Ising model on the strained kagome lattice: how to share the energy among clusters

The infinite strained kagome lattice has sites (1,−1), (1,1) of type A and (2,0) of type B, repeated with periods (4,0) and (2,2), with metric R² = x² + 4y². Each site has a spin σ = ±1, and H = Σ J σᵢσⱼ − Σ h σᵢ, counting each pair once, with couplings labelled by symmetry class.

class | R² | example | pairs per site
1 | 4 | (−1,1) to (1,1), A–A | 2/3
2 | 5 | (1,1) to (2,0), A–B | 4/3

Bound the ground-state energy per site, E₀, for (J₁, J₂, h) = (5, 2, 1), (8, 9, 24) and (5, −4, 3).

With spatial averages M = ⟨σ⟩ and C = ⟨σᵢσⱼ⟩, the energy per site is E = (2/3)J₁C₁ + (4/3)J₂C₂ − (2/3)hM_A − (1/3)hM_B. If a cluster's energy ε averages to E over its symmetry images, then E₀ ≥ min ε. Equal shares divide each coefficient by the number of such terms in the cluster. Optimized shares, from a linear program, move weight between terms that are congruent under the lattice's symmetries. Consistent marginals also allow differences of congruent products that are not in H, which average to zero too. Every bound is checked exactly on all states. The clusters need not be nested, and a site's letter also stands for its value.

sites | cluster | terms in M_A, M_B, C₁, C₂ | states up to symmetry
5 | a (1,−1), b (3,−1), c (2,0), d (1,1), e (3,1) | 4, 1, 2, 4 | 14
6 | a (0,−2), b (−1,−1), c (1,−1), d (−1,1), e (1,1), f (0,2) | 4, 2, 2, 4 | 24
8 | a (0,−2), b (−1,−1), c (1,−1), d (−2,0), e (2,0), f (−1,1), g (1,1), k (0,2) | 4, 4, 2, 8 | 84
10 | a (−3,−1), b (−1,−1), c (1,−1), d (3,−1), e (−2,0), f (2,0), g (−3,1), k (−1,1), l (1,1), m (3,1) | 8, 2, 6, 8 | 288
12 | a (0,−2), b (−3,−1), c (−1,−1), d (1,−1), e (3,−1), f (−2,0), g (2,0), k (−3,1), l (−1,1), m (1,1), o (3,1), p (0,2) | 8, 4, 6, 12 | 1104

The 5-site cluster can be checked by hand. The table below lists its states up to symmetry, with their sums of the terms in M_A, M_B, C₁, C₂, and their energies.
For (5, 2, 1), equal shares for (M_A, M_B, C₁, C₂) are (−1/6, −1/3, 5/3, 2/3), which gives ε₁ ≥ −11/3.
For (8, 9, 24), equal shares are (−4, −8, 8/3, 3), which gives ε₂ ≥ −44/3.
For (5, −4, 3), equal shares are (−1/2, −1, 5/3, −4/3), which gives ε₃ ≥ −5.

abcde | sums of its terms | 6ε₁ | 3ε₂ | 6ε₃
+++++ | 4, 1, 2, 4 | 30 | −20 | −30
++++− | 2, 1, 0, 2 | 4 | −30 | −28
+++−− | 0, 1, 2, 0 | 18 | −8 | 14
++−++ | 4, −1, 2, −4 | 2 | −44 | 46
++−+− | 2, −1, 0, −2 | −8 | −18 | 16
++−−− | 0, −1, 2, 0 | 22 | 40 | 26
+−++− | 0, 1, −2, 0 | −22 | −40 | −26
+−+−+ | 0, 1, −2, 0 | −22 | −40 | −26
+−+−− | −2, 1, 0, −2 | −8 | −18 | 16
+−−+− | 0, −1, −2, 0 | −18 | 8 | −14
+−−−+ | 0, −1, −2, 0 | −18 | 8 | −14
+−−−− | −2, −1, 0, 2 | 12 | 66 | −4
−−+−− | −4, 1, 2, −4 | 6 | 4 | 58
−−−−− | −4, −1, 2, 4 | 42 | 124 | 6

For (5, 2, 1), take σ = −1 only where x − y ≡ 0 mod 4 (3-site cell). Its moments (M_A, M_B, C₁, C₂) are (0, 1, −1, 0), so E₀ ≤ −11/3. The table gives a lowest state of each cluster under equal shares, and its lower bounds. Gaps, in brackets, are relative to the ordering energy (a uniformly random configuration’s energy minus this one’s), 11/3. Consistent marginals gain nothing over optimized shares on these clusters. An entry “same” repeats the bound to its left.

sites | lowest state | equal | optimized
5 | +−++− | −11/3 | same
6 | ++−+−+ | −11/3 | same
8 | ++−−++−+ | −29/6 (32%) | −11/3
10 | +−+−+++−+− | −11/3 | same
12 | ++−+−+++−+−+ | −11/3 | same

So E₀ = −11/3. On 8 sites equal shares pick ++−−++−+, which, averaged over the cluster's symmetries, gives ⟨bd⟩ = −1 but ⟨ab⟩ = 0, although these are congruent.

For (8, 9, 24), take σ = +1 on type A and σ = −1 on type B. Its moments are (1, −1, 1, −1), so E₀ ≤ −44/3. Gaps, in brackets, are relative to the ordering energy, 44/3. Consistent marginals gain nothing over optimized shares on these clusters.

sites | lowest state | equal | optimized
5 | ++−++ | −44/3 | same
6 | −++++− | −44/3 | same
8 | ++−−++−+ | −46/3 (4.5%) | −44/3
10 | ++−+−+++−+ | −142/9 (7.6%) | −44/3
12 | +++−+−+++−++ | −160/9 (21%) | −44/3

So E₀ = −44/3.

For (5, −4, 3), take σ = +1 everywhere. Its moments are (1, 1, 1, 1), so E₀ ≤ −5. Gaps, in brackets, are relative to the ordering energy, 5. Consistent marginals gain nothing over optimized shares on these clusters.

sites | lowest state | equal | optimized
5 | +++++ | −5 | same
6 | ++++++ | −5 | same
8 | ++−+−+−+ | −13/2 (30%) | −5
10 | ++−+++++−+ | −52/9 (16%) | −5
12 | ++++++++++++ | −5 | same

So E₀ = −5.

The linear programs for the two largest clusters took 0.09 s on 10 sites and 0.4 s on 12 sites.